18 strictly correlated electrons in a harmonic dot

In the continuous plane, 18 electrons have the angle-averaged density ρ of oscillator orbitals of unit length. By radial nodes and angular momentum, the occupations are 1 in (0, 0), 2 in (0, 1), 1 in (1, 0), 2 in (0, 2), 2 in (1, 1), 2 in (0, 3), 1 in (2, 0), 2 in (1, 2), 2 in (0, 4), 2 in (2, 1) and 1 in (1, 3). Pairs at distance d repel with w = 1/d. V is the least mean repulsion of any plan, a joint distribution of the 18 positions with density ρ.

Bounds on V are rounded outwards (lower ones down, upper ones up), and percentages come from the printed numbers unless stated otherwise.

A first bound uses only ∫r²ρ = 1·1 + 2·2 + 1·3 + 2·3 + 2·4 + 2·4 + 1·5 + 2·5 + 2·5 + 2·6 + 1·6 = 73. As Σ_{i<j} d² = 18Σ|r_i|² − |Σr_i|², the mean d² of the 153 pairs is at most (2/17)·73 ≈ 8.59, and since w is falling and convex in d², V is at least 153 times w at that d²: V ≥ 52.2.

Upper bounds. The mean number N(r) within r is 1, 2, … at r = 0.557, 0.793, 0.987, 1.16, 1.31, 1.45, 1.58, 1.71, 1.84, 1.98, 2.11, 2.25, 2.39, 2.53, 2.68, 2.86, 3.11. Cut ρ into 1800 thin annuli of equal weight, deal them into 100 equally likely configurations, optimize each one's angles and rotate it at random. Placing electrons at N(r) = t, 1 + t, 2 + t, … for 0 < t < 1 gives V ≤ 69.945, the zigzag t, 2 − t, 2 + t, 4 − t, 4 + t, … gives 69.860, and annealing the deal gives 69.816 (8 s).

Lower bounds. Suppose w ≥ g = u(r) + u(r′) + Σ_{l≤L} K_l(r, r′) cos lθ at all radii and mutual angles θ, where each kernel K_l is positive semidefinite. Summed over all pairs and self-pairs, its term is a sum of squared multipole moments, which average at least those of ρ (zero for l > 0). So V ≥ 17∫ρu + ½∬ρρK₀ − ½Σ∫ρK_l(r, r). A semidefinite program finds g in 20 radial splines, and interval arithmetic checks it everywhere, lowering it slightly where needed. Gaps to the best plan are relative to its repulsion:
L | unknowns | V ≥ | gap | time | g at r = r′ = 1.8
0 | 210 | 46.390 | 34% | 4 s | 0.278
1 | 420 | 59.967 | 14% | 6 s | 0.392 + 0.172 cos θ
2 | 630 | 65.364 | 6.4% | 8 s | 0.459 + 0.270 cos θ + 0.088 cos 2θ
3 | 840 | 67.811 | 2.9% | 9 s | 0.506 + 0.343 cos θ + 0.146 cos 2θ + 0.053 cos 3θ
4 | 1050 | 68.937 | 1.3% | 13 s | 0.538 + 0.392 cos θ + 0.187 cos 2θ + 0.085 cos 3θ + 0.029 cos 4θ
6 | 1470 | 69.678 | 0.20% | 17 s | 0.576 + 0.455 cos θ + 0.239 cos 2θ + 0.127 cos 3θ + 0.064 cos 4θ + 0.028 cos 5θ + 0.009 cos 6θ
8 | 1890 | 69.761 | 0.079% | 23 s | 0.587 + 0.474 cos θ + 0.256 cos 2θ + 0.142 cos 3θ + 0.076 cos 4θ + 0.037 cos 5θ + 0.016 cos 6θ + 0.005 cos 7θ + 0.001 cos 8θ
12 | 2730 | 69.766 | 0.072% | 50 s | 0.587 + 0.474 cos θ + 0.256 cos 2θ + 0.142 cos 3θ + 0.076 cos 4θ + 0.037 cos 5θ + 0.016 cos 6θ + 0.006 cos 7θ + 0.001 cos 8θ
Terms of g under 0.0005 in size are left out.

So 69.766 ≤ V ≤ 69.816. What follows is uncertified. In the best plan, multipole fluctuations account for 3% of the unrounded gap (l = 0), 7% (l = 1), 5% (l = 2), 4% (l = 3) and 5% (l = 4). The rest is any other l, w − g on the plan's pairs, and discretization.

The bound's derivative approximates the Kantorovich potential v = δV/δρ; a trap −v would balance the repulsion. The last three columns are averages over the best plan, for an electron at r and for the count within r:
r | N(r) | ρ | v − v(3.5) | r² × outward force | distance to nearest neighbour | count's variance
0.25 | 0.19 | 1.0 | 6.03 | 0.03 | 1.0 | 0.2
0.43 | 0.59 | 1.0 | 5.92 | 0.14 | 1.0 | 0.2
0.89 | 2.48 | 0.92 | 5.40 | 1.20 | 1.1 | 0.4
1.2 | 4.26 | 0.85 | 4.88 | 2.73 | 1.1 | 0.4
1.5 | 6.36 | 0.80 | 4.28 | 4.84 | 1.1 | 0.3
1.7 | 7.90 | 0.72 | 3.83 | 6.76 | 1.1 | 0.3
2 | 10.17 | 0.59 | 3.11 | 9.94 | 1.2 | 0.2
2.2 | 11.65 | 0.53 | 2.61 | 11.98 | 1.2 | 0.3
2.5 | 13.80 | 0.44 | 1.89 | 14.39 | 1.3 | 0.4
2.8 | 15.67 | 0.31 | 1.23 | 16.20 | 1.5 | 0.5
3.3 | 17.47 | 0.092 | 0.307 | 17.49 | 1.7 | 0.3
3.5 | 17.76 | 0.046 | 0 | 17.66 | 1.9 | 0.2

How closely the rounded series for g follow w at r = r′ = 1.8 (rounded and not yet lowered, they can slightly exceed it):
θ | w | L = 1 | L = 2 | L = 4 | L = 12
15° | 2.128 | 0.558 | 0.796 | 1.153 | 1.412
30° | 1.073 | 0.541 | 0.737 | 0.956 | 1.034
45° | 0.726 | 0.514 | 0.650 | 0.726 | 0.725
60° | 0.556 | 0.478 | 0.550 | 0.541 | 0.553
75° | 0.456 | 0.437 | 0.453 | 0.432 | 0.455
90° | 0.393 | 0.392 | 0.371 | 0.380 | 0.392
105° | 0.350 | 0.347 | 0.313 | 0.349 | 0.351
120° | 0.321 | 0.306 | 0.280 | 0.319 | 0.320
150° | 0.288 | 0.243 | 0.269 | 0.278 | 0.287
180° | 0.278 | 0.220 | 0.277 | 0.277 | 0.277

Each program's dual is a relaxed pair distribution. In any plan 18 + 2⟨Σ_{i<j} cos lθ⟩ is a mean square, but these distributions need to keep it nonnegative only for l ≤ L:
l | L = 1 | L = 2 | L = 4 | L = 12 | plan
1 | 0.1 | 0.2 | 0.1 | 0.1 | 0.03
2 | −280 | 0.6 | 1.1 | 1.1 | 1.4
3 | 67 | −266 | 0.5 | 2.8 | 1.7
4 | 300 | 83 | 5 | 1.0 | 0.9
5 | −61 | 44 | −216 | 3 | 2.8
6 | −238 | 263 | 101 | 22 | 16